First stop band for sound in a laminate of four layers

Longitudinal waves cross an infinite laminate of period 1, obeying −(p u′)′ = λ w u with λ = (2πν)². Its layers have thicknesses d = 0.1, 0.3, 0.1 and 0.5, moduli p = 1, 2, 50 and 20, and densities w = 1.5, 3, 5 and 8. Bound the frequencies ν₁ and ν₂ at the edges of the first gap.

Bounds are rounded outwards (lower ones down, upper ones up). Percentages come from the printed numbers, and those after “at least” are rounded down.

The edges are the two lowest antiperiodic eigenvalues λⱼ = 1/xⱼ, and by Hadamard's theorem the period's transfer matrix has (2 + tr T)/4 = Π(1 − λxⱼ). A layer with r = d/p, m = wd and φ² = λrm multiplies (u, pu′) by [[cos φ, r sin φ/φ], [−λm sin φ/φ, cos φ]]. The running product T is a power series with exact rational coefficients, shown here cut short and rounded:

through layer | r | m | T₁₁ | T₁₂ | T₂₁ | T₂₂
1 | 0.1 | 0.15 | 1 − 0.0075λ + 9.3750×10⁻⁶λ² | 0.1 − 0.00025λ | −0.15λ + 0.000375λ² | 1 − 0.0075λ + 9.3750×10⁻⁶λ²
2 | 0.15 | 0.9 | 1 − 0.0975λ + 0.0018375λ² | 0.25 − 0.0115λ | −1.05λ + 0.0375λ² | 1 − 0.165λ + 0.003525λ²
3 | 0.002 | 0.5 | 1 − 0.1001λ + 0.0019616λ² | 0.252 − 0.011955λ | −1.55λ + 0.086858λ² | 1 − 0.2905λ + 0.0093784λ²
4 | 0.025 | 4 | 1 − 0.18885λ + 0.0102006λ² | 0.277 − 0.0322345λ | −5.55λ + 0.631425λ² | 1 − 1.3485λ + 0.088941λ²

The full, unrounded product has
(2 + tr T)/4 ≈ 1 − 0.3843375 λ + 0.02478549 λ² − 0.0006069748 λ³ + 7.803871×10⁻⁶ λ⁴ − 6.179851×10⁻⁸ λ⁵ + …

The xⱼ are the Green's operator's eigenvalues, all positive, and Newton's identities give its traces sₙ = Σ xⱼⁿ:
s₁ = Σr Σm/4 = 0.277×5.55/4 = 0.3843375
s₂ ≈ 0.3843375 s₁ − 0.02478549 × 2 ≈ 0.09814433
s₃ ≈ 0.3843375 s₂ − 0.02478549 s₁ + 0.0006069748 × 3 ≈ 0.03001548
s₄ ≈ 0.3843375 s₃ − 0.02478549 s₂ + 0.0006069748 s₁ − 7.803871×10⁻⁶ × 4 ≈ 0.009305587
s₅ ≈ 0.3843375 s₄ − 0.02478549 s₃ + 0.0006069748 s₂ − 7.803871×10⁻⁶ s₁ + 6.179851×10⁻⁸ × 5 ≈ 0.002889418

Since x₁ ≤ s₁, ν₁ ≥ 0.256 (Lyapunov, Krein). The ratio sₙ/sₙ₋₁ bounds x₁ from below, being a weighted mean of the xⱼ. Likewise the roots of (s₃ − xs₂)(s₅ − xs₄) = (s₄ − xs₃)² are Ritz values, and bound x₁ and x₂ from below. From these s₂ to s₅, x² − 0.345291x + 0.0107849 ≈ 0, so x₁ ≥ 0.31056 and x₂ ≥ 0.0347. Each leaves less of s₅ for the other: x₁⁵ + x₂⁵ ≤ s₅, with x₂ ≤ x₁, gives x₁ ≤ 0.31058 and x₂ ≤ 0.0560. The exact traces confirm all four. Without rounding, in terms of ν = 1/(2π√x), and ending at other traces, against a true gap of about 0.52305 (uncertified, from the roots of 2 + tr T):

last trace | ν₁ | ν₂ | share of the gap proved
1 | ≥ 0.256 | ≥ 0.363 | none
2 | [0.284, 0.315] | ≥ 0.373 | 11.1%
3 | [0.2854, 0.2878] | ≥ 0.475 | 35.8%
4 | [0.28558, 0.28570] | [0.583, 1.101] | 56.8%
5 | [0.2855879, 0.2855912] | [0.699, 0.855] | 79.0%
6 | [0.2855882, 0.2855884] | [0.764, 0.820] | 91.5%
7 | [0.2855883, 0.2855884] | [0.794, 0.812] | 97.2%
8 | [0.2855883, 0.2855884] | [0.8042, 0.8095] | 99.2%
9 | [0.2855883, 0.2855884] | [0.8073, 0.8089] | 99.7%

Nine traces take 16 ms and forbid 0.2855884 < ν < 0.8073, a band 95% as wide as its central frequency. By their upper bounds, the two edges supply at least 80% and 10% of s₁, and 99% and 0.19% of s₃. The travel time is Σ√(rm) ≈ 0.1225 + 0.3674 + 0.03162 + 0.3162, so Bragg's condition gives ν ≈ 0.597, inside the gap.